A sum of squares for a Heisenberg magnet on a graph of five sites and eight bonds

Site i has spin sᵢ and spin vector Sᵢ (ħ = 1). Enclose the lowest eigenvalue E₀ of
  (a) H = 2S₁·S₂ + 3S₁·S₃ + 3S₂·S₃ + 3S₂·S₄ + 3S₂·S₅ + S₃·S₄ + S₃·S₅ + S₄·S₅, with all spins 1/2
  (b) H = S₁·S₂ + S₁·S₃ + S₂·S₃ + S₂·S₄ + S₂·S₅ + 2S₃·S₄ + 2S₃·S₅ + 2S₄·S₅, with all spins 1/2

Bounds are rounded outwards (lower ones down, upper ones up). Percentages come from the rounded numbers as printed.

(a) The aim is to write the energy as a constant plus squares A†A, whose means cannot be negative. Write [i j] for 4Sᵢ·Sⱼ. For spins ½, [i j]² = 3 − 2[i j] and [i j][j k] + [j k][i j] = 2[i k]. H is unchanged by the site permutation (4 5). Average the ground state over the group that this generates, and write ≃ between operators that then have equal means. Let K = 4H ≃ 2[1 2] + 3[1 3] + 3[2 3] + 6[2 4] + 2[3 4] + [4 5], and take
  A₁ = 10 − [1 2] + 3[1 3] − 2[1 4]
    A₁² = 142 − 22[1 2] + 42[1 3] − 48[1 4] − 6[2 3] + 4[2 4] − 12[3 4]
  A₂ = 19 + 5[1 2] + 6[2 3] + 5[2 4] + 5[2 5]
    A₂² = 694 + 140[1 2] + 156[2 3] + 140[2 4] + 140[2 5] + 60[1 3] + 50[1 4] + 50[1 5] + 60[3 4] + 60[3 5] + 50[4 5] ≃ 694 + 140[1 2] + 156[2 3] + 280[2 4] + 60[1 3] + 100[1 4] + 120[3 4] + 50[4 5]
Let W = 2A₁² + A₂², and compare it with the energy term by term:
operator | coefficient in W | in 48K
[1 2] | 2·(−22) + 140 = 96 | 96
[1 3] | 2·42 + 60 = 144 | 144
[2 3] | 2·(−6) + 156 = 144 | 144
[2 4] | 2·4 + 280 = 288 | 288
[3 4] | 2·(−12) + 120 = 96 | 96
[4 5] | 50 | 48
[1 4] | 2·(−48) + 100 = 4 | 0
1 | 2·142 + 694 = 978 | 0
So 48K ≃ W − 978 − 2[4 5] − 4[1 4]. As ⟨W⟩ ≥ 0 and each bracket is −3 or 1, 4E₀ ≥ (−978 − 2 − 4)/48 = −41/2 = −20.5.

For an upper bound, take the state with
  S₄ + S₅ (spin 1) and S₂ coupled to spin 1/2 up, with scalar product −1 and ⟨S₂ᶻ⟩ = −1/6, ⟨S₄ᶻ⟩ = ⟨S₅ᶻ⟩ = 1/3
  the singlet S₁·S₃ = −3/4
In a group of sites at its largest spin p, Sᵢ acts as sᵢ/p times the group's spin, and an inner bond gives sᵢsⱼ. The moments follow from a rule: if spins p and q are coupled to total spin S with Sᶻ = S, the first has the mean z component [S(S+1) + p(p+1) − q(q+1)]/(2S + 2). A bond between separate factors of the state gives ⟨Sᵢᶻ⟩⟨Sⱼᶻ⟩. This gives ⟨H⟩ = 3·(−3/4) + 3·(−1/2) + 3·(−1/2) + 1/4 = −5.

Hence −5.125 ≤ E₀ ≤ −5, a gap of 2.5% of the trial energy's depth below the spectrum's mean (at 0). Numerically (uncertified) E₀ ≈ −5.0617, so the lower bound has 51% of the slack.

(b) Average as before. Let K = 4H ≃ [1 2] + [1 3] + [2 3] + 2[2 4] + 4[3 4] + 2[4 5], and take
  A₁ = 7 + [1 3] + 2[3 4] + 2[3 5] + 2[4 5]
    A₁² = 88 + 12[1 3] + 28[3 4] + 28[3 5] + 28[4 5] + 4[1 4] + 4[1 5] + 4[1 3][4 5] ≃ 88 + 12[1 3] + 56[3 4] + 28[4 5] + 8[1 4] + 4[1 3][4 5]
  A₂ = [1 2] + 2[1 3] + 4[1 4] + 4[1 5] − 2[4 5]
    A₂² = 123 − 2[1 2] + 4[2 3] + 8[2 4] + 8[2 5] − 4[1 2][4 5] − 8[1 3] + 16[3 4] + 16[3 5] − 8[1 3][4 5] − 48[1 4] + 24[4 5] − 48[1 5] ≃ 123 − 2[1 2] + 4[2 3] + 16[2 4] − 4[1 2][4 5] − 8[1 3] + 32[3 4] − 8[1 3][4 5] − 96[1 4] + 24[4 5]
  A₃ = 12 + 4[1 2] + 4[2 3] + 4[2 4] + 4[2 5] + [4 5]
    A₃² = 339 + 64[1 2] + 64[2 3] + 72[2 4] + 72[2 5] + 54[4 5] + 32[1 3] + 32[1 4] + 32[1 5] + 8[1 2][4 5] + 32[3 4] + 32[3 5] + 8[2 3][4 5] ≃ 339 + 64[1 2] + 64[2 3] + 144[2 4] + 54[4 5] + 32[1 3] + 64[1 4] + 8[1 2][4 5] + 64[3 4] + 8[2 3][4 5]
  A₄ = 4 + [1 2] + 2[1 3] + 2[2 3] − 2[4 5]
    A₄² = 55 + 14[1 2] + 12[1 3] + 12[2 3] − 24[4 5] − 4[1 2][4 5] − 8[1 3][4 5] − 8[2 3][4 5]
Let W = 4A₁² + A₂² + A₃² + A₄²:
operator | in W | in 80K
[1 2] | −2 + 64 + 14 = 76 | 80
[1 3] | 4·12 − 8 + 32 + 12 = 84 | 80
[2 3] | 4 + 64 + 12 = 80 | 80
[2 4] | 16 + 144 = 160 | 160
[3 4] | 4·56 + 32 + 64 = 320 | 320
[4 5] | 4·28 + 24 + 54 − 24 = 166 | 160
[1 4] | 4·8 − 96 + 64 = 0 | 0
[1 3][4 5] | 4·4 − 8 − 8 = 0 | 0
[1 2][4 5] | −4 + 8 − 4 = 0 | 0
[2 3][4 5] | 8 − 8 = 0 | 0
1 | 4·88 + 123 + 339 + 55 = 869 | 0
So 80K ≃ W − 869 + 4[1 2] − 4[1 3] − 6[4 5]. Thus 4E₀ ≥ (−869 − 12 − 4 − 6)/80 = −11.1375.

For an upper bound, take 2a − 2b + c, where a = (1,2)(3,4), b = (2,4)(3,5), c = (1,3)(2,5) are products of singlets (↑↓ − ↓↑)/√2, with the free spin up. Between two of them, Sᵢ·Sⱼ is −3/4 or 3/4 times the overlap if their bonds link i to j in an odd or even number of steps, and otherwise 0. So
  ⟨a|H|a⟩ = (3/4)(−1 − 2) = −9/4
  ⟨a|b⟩ = −1/4, ⟨a|H|b⟩ = (−3/16)(−1 − 1 + 1 − 1 − 1 − 2 − 2 + 2) = 15/16
  ⟨a|c⟩ = 1/4, ⟨a|H|c⟩ = (3/16)(−1 − 1 + 1 − 1 − 1 − 2 − 2 + 2) = −15/16
  ⟨b|H|b⟩ = (3/4)(−1 − 2) = −9/4
  ⟨b|c⟩ = −1/4, ⟨b|H|c⟩ = (−3/16)(−1 − 1 + 1 − 1 − 1 − 2 − 2 + 2) = 15/16
  ⟨c|H|c⟩ = (3/4)(−1 − 1) = −3/2
and ⟨H⟩ = [4·(−9/4) − 8·(15/16) + 4·(−15/16) + 4·(−9/4) − 4·(15/16) − 3/2]/[4 − 8·(−1/4) + 4·(1/4) + 4 − 4·(−1/4) + 1] = −69/26 ≤ −2.6538.

Hence −2.7844 ≤ E₀ ≤ −2.6538, a gap of 4.9% of the trial energy's depth below the spectrum's mean (at 0). Numerically E₀ ≈ −2.6642, so the lower bound has 92% of the slack.